Ground-state bootstrap of an anharmonic well in a magnetic field

A spinless particle of unit mass and charge moves in ℝ³, with ħ = 1, in a uniform field B = 3 along z. H = ½(p − A)² + V, with A = ½B(−y, x, 0) and
  V = (x² − 2)² + 0.1x + y² + 0.5x²y² + 0.5z² + 0.5x²z².
Bound the ground energy E₀ on both sides.

Bounds, including those on V and trial energies, are rounded outwards (lower ones down, upper ones up). Widths, growth factors and percentages come from the printed numbers, and keep two significant digits.

Expanded,
  H = 0.5p_x² + 0.5p_y² + 0.5p_z² − 1.5xp_y + 1.5yp_x + x⁴ + 0.5x²y² + 0.5x²z² − 2.875x² + 2.125y² + 0.5z² + 0.1x + 4.
Means are averaged over the symmetries z → −z; y → −y with complex conjugation. The equations of motion are
  i[H, x] = p_x + 1.5y
  i[H, y] = p_y − 1.5x
  i[H, z] = p_z
  i[H, p_x] = 1.5p_y − 4x³ − xy² − xz² + 5.75x − 0.1
  i[H, p_y] = −1.5p_x − x²y − 4.25y
  i[H, p_z] = −x²z − z
and stationarity gives
  O = y: ⟨p_y⟩ − 1.5⟨x⟩ = 0
  O = p_x: 1.5⟨p_y⟩ − 4⟨x³⟩ − ⟨xy²⟩ − ⟨xz²⟩ + 5.75⟨x⟩ − 0.1 = 0
  O = xy: ⟨xp_y⟩ + ⟨yp_x⟩ − 1.5⟨x²⟩ + 1.5⟨y²⟩ = 0
  O = xp_x: ⟨p_x²⟩ + 1.5⟨xp_y⟩ + 1.5⟨yp_x⟩ − 4⟨x⁴⟩ − ⟨x²y²⟩ − ⟨x²z²⟩ + 5.75⟨x²⟩ − 0.1⟨x⟩ = 0
  O = yp_y: ⟨p_y²⟩ − 1.5⟨xp_y⟩ − 1.5⟨yp_x⟩ − ⟨x²y²⟩ − 4.25⟨y²⟩ = 0
No operator lowers the ground energy, so ⟨O†[H, O]⟩ ≥ 0:
  O = x − iy: −⟨xp_y⟩ + ⟨yp_x⟩ + 1.5⟨x²⟩ + 1.5⟨y²⟩ + 1 ≥ 0
  O = p_x + ip_y: −1.5⟨p_x²⟩ − 1.5⟨p_y²⟩ + 4⟨x³p_y⟩ − ⟨x²yp_x⟩ + ⟨xy²p_y⟩ + ⟨xz²p_y⟩ − 5.75⟨xp_y⟩ − 4.25⟨yp_x⟩ + 0.1⟨p_y⟩ + 6.5⟨x²⟩ + 0.5⟨y²⟩ + 0.5⟨z²⟩ − 0.75 ≥ 0
  O = p_x − ip_y: 1.5⟨p_x²⟩ + 1.5⟨p_y²⟩ − 4⟨x³p_y⟩ + ⟨x²yp_x⟩ − ⟨xy²p_y⟩ − ⟨xz²p_y⟩ + 5.75⟨xp_y⟩ + 4.25⟨yp_x⟩ − 0.1⟨p_y⟩ + 6.5⟨x²⟩ + 0.5⟨y²⟩ + 0.5⟨z²⟩ − 0.75 ≥ 0
  O = p_x − ix: −⟨p_x²⟩ + 1.5⟨xp_y⟩ − 1.5⟨yp_x⟩ − 4⟨x⁴⟩ − ⟨x²y²⟩ − ⟨x²z²⟩ + 11.75⟨x²⟩ + 0.5⟨y²⟩ + 0.5⟨z²⟩ − 0.1⟨x⟩ − 2.375 ≥ 0
  O = p_z − iz: −⟨p_z²⟩ − ⟨x²z²⟩ + 0.5⟨x²⟩ − ⟨z²⟩ + 1 ≥ 0
Products of x and p are Weyl-ordered.

The lowest Landau level and V ≥ −0.142, which a sum of squares proves, give E₀ ≥ 1.358. With mixed moments, H equals 2 + Σ v†Gv, where the positive pivots of G's Gaussian elimination show that it is a sum of squares:
  v = (p_y, ip_x, ixy, x², iy, x, 1), G = [0.5, −0.4438, 0.0013, 0, −0.9854, −0.75, 0; −0.4438, 0.5, 0, −0.0472, 0.75, 0.6916, 0.0948; 0.0013, 0, 0.5, −0.0006, 0, −0.0017, 0.0012; 0, −0.0472, −0.0006, 1, 0.056, 0, −2.005; −0.9854, 0.75, 0, 0.056, 2.125, 1.448, −0.1126; −0.75, 0.6916, −0.0017, 0, 1.448, 1.135, 0.0001; 0, 0.0948, 0.0012, −2.005, −0.1126, 0.0001, 4.171], pivots ≈ 0.50, 0.11, 0.50, 0.98, 0.036, 0.0035, 0.15
    v†Gv = 0.5p_x² + 0.5p_y² − 1.5xp_y + 1.5yp_x + x⁴ + 0.5x²y² − 2.875x² + 2.125y² + 0.0959x + 2.494
  v = (ip_z, xz, z), G = [0.5, −0.0041, 0.494; −0.0041, 0.5, 0; 0.494, 0, 0.5], pivots ≈ 0.50, 0.50, 0.012
    v†Gv = 0.5p_z² + 0.5x²z² + 0.5z² + 0.0041x − 0.494
So E₀ ≥ 2.

By themselves, squares O†O with O above weight 2 add nothing, since their leading terms can't cancel. They count in the rows that impose both ⟨O†O⟩ ≥ 0 and ⟨O†[H, O]⟩ ≥ 0. The weights are 1 for x, y and z and 2 for each momentum. The table has the least and greatest ⟨H⟩ that the constraints allow, for all O up to a weight, from exactly checked semidefinite duals. The width between them is relative to E₀ − min V ≈ 4.04.

constraints | free moments | lower | upper | width | seconds
squares only | 24 | 2.17 | none | — | 0.08
both, weight 2 | 23 | 2.17 | 5.23 | 0.76 | 0.2
both, weight 3 | 62 | 3.839 | 5.06 | 0.30 | 0.7
both, weight 4 | 130 | 3.899648 | 4.15 | 0.062 | 9
both, weight 5 | 260 | 3.89968854 | 4.14 | 0.059 | 130

A trial state with 24 oscillator states a mode gives E₀ ≤ 3.89968881. With constraints left out at weight 4, each bound's distance from the opposite end of the best interval, [3.89968854, 3.89968881], grows by the factor in brackets:

restriction | lower | upper
momenta appear in no product | 3.39 (×12000) | 5.17 (×5.1)
no product of two momenta | 3.89883 (×21) | 4.36 (×1.8)
no O above weight 2 mixes variables | 3.74 (×3900) | 4.70 (×3.2)
⟨O†[H, O]⟩ ≥ 0 only to weight 3, stationarity kept | 3.860 (×970) | 5.06 (×4.6)
⟨O†O⟩ only to weight 3 | 3.8979 (×44) | 4.30 (×1.6)

With ⟨H⟩ at most the trial state's energy, the constraints bound other means, beside uncertified values.

mean of | certified at weight 4 | an optimum with squares only
L = xp_y − yp_x | [2.2720, 2.2741] | 2.35
x² + y² | [1.85396, 1.85476] | 2.16
x | [−1.2213, −1.2192] | −0.0060
x² − y² | [1.40006, 1.40029] | 1.84
(x² + y²)² | [4.3088, 4.3110] | not fixed

The trial states (x + iy)ᵐ exp(−(x² + y²)/4v − z²/1.24) have energies
  m = 0: 0.25/v + 28261/6200 − 0.595v + 3.5v² ≤ 5.493 at v = 0.36
  m = 1: 0.5/v + 18961/6200 − 1.19v + 10.5v² ≤ 5.312 at v = 0.31
  m = 2: 0.75/v + 9661/6200 − 1.785v + 21v² ≤ 5.384 at v = 0.28
At B = 0, weight 4 and a trial state put the ground energy in [3.4550, 3.4595], so the diamagnetic shift is in [0.44018, 0.44469]. Keeping the zero-field state adds B²⟨x² + y²⟩/8 ≈ 2.00, which is 350% above the shift's upper bound. In other fields, at weight 4:

B | E₀ | ⟨xp_y − yp_x⟩
1.5 | [3.58, 3.83] | [0.86, 1.08]
4.5 | [4.33, 4.59] | [3.35, 3.57]
6 | [4.86, 5.12] | [4.65, 4.92]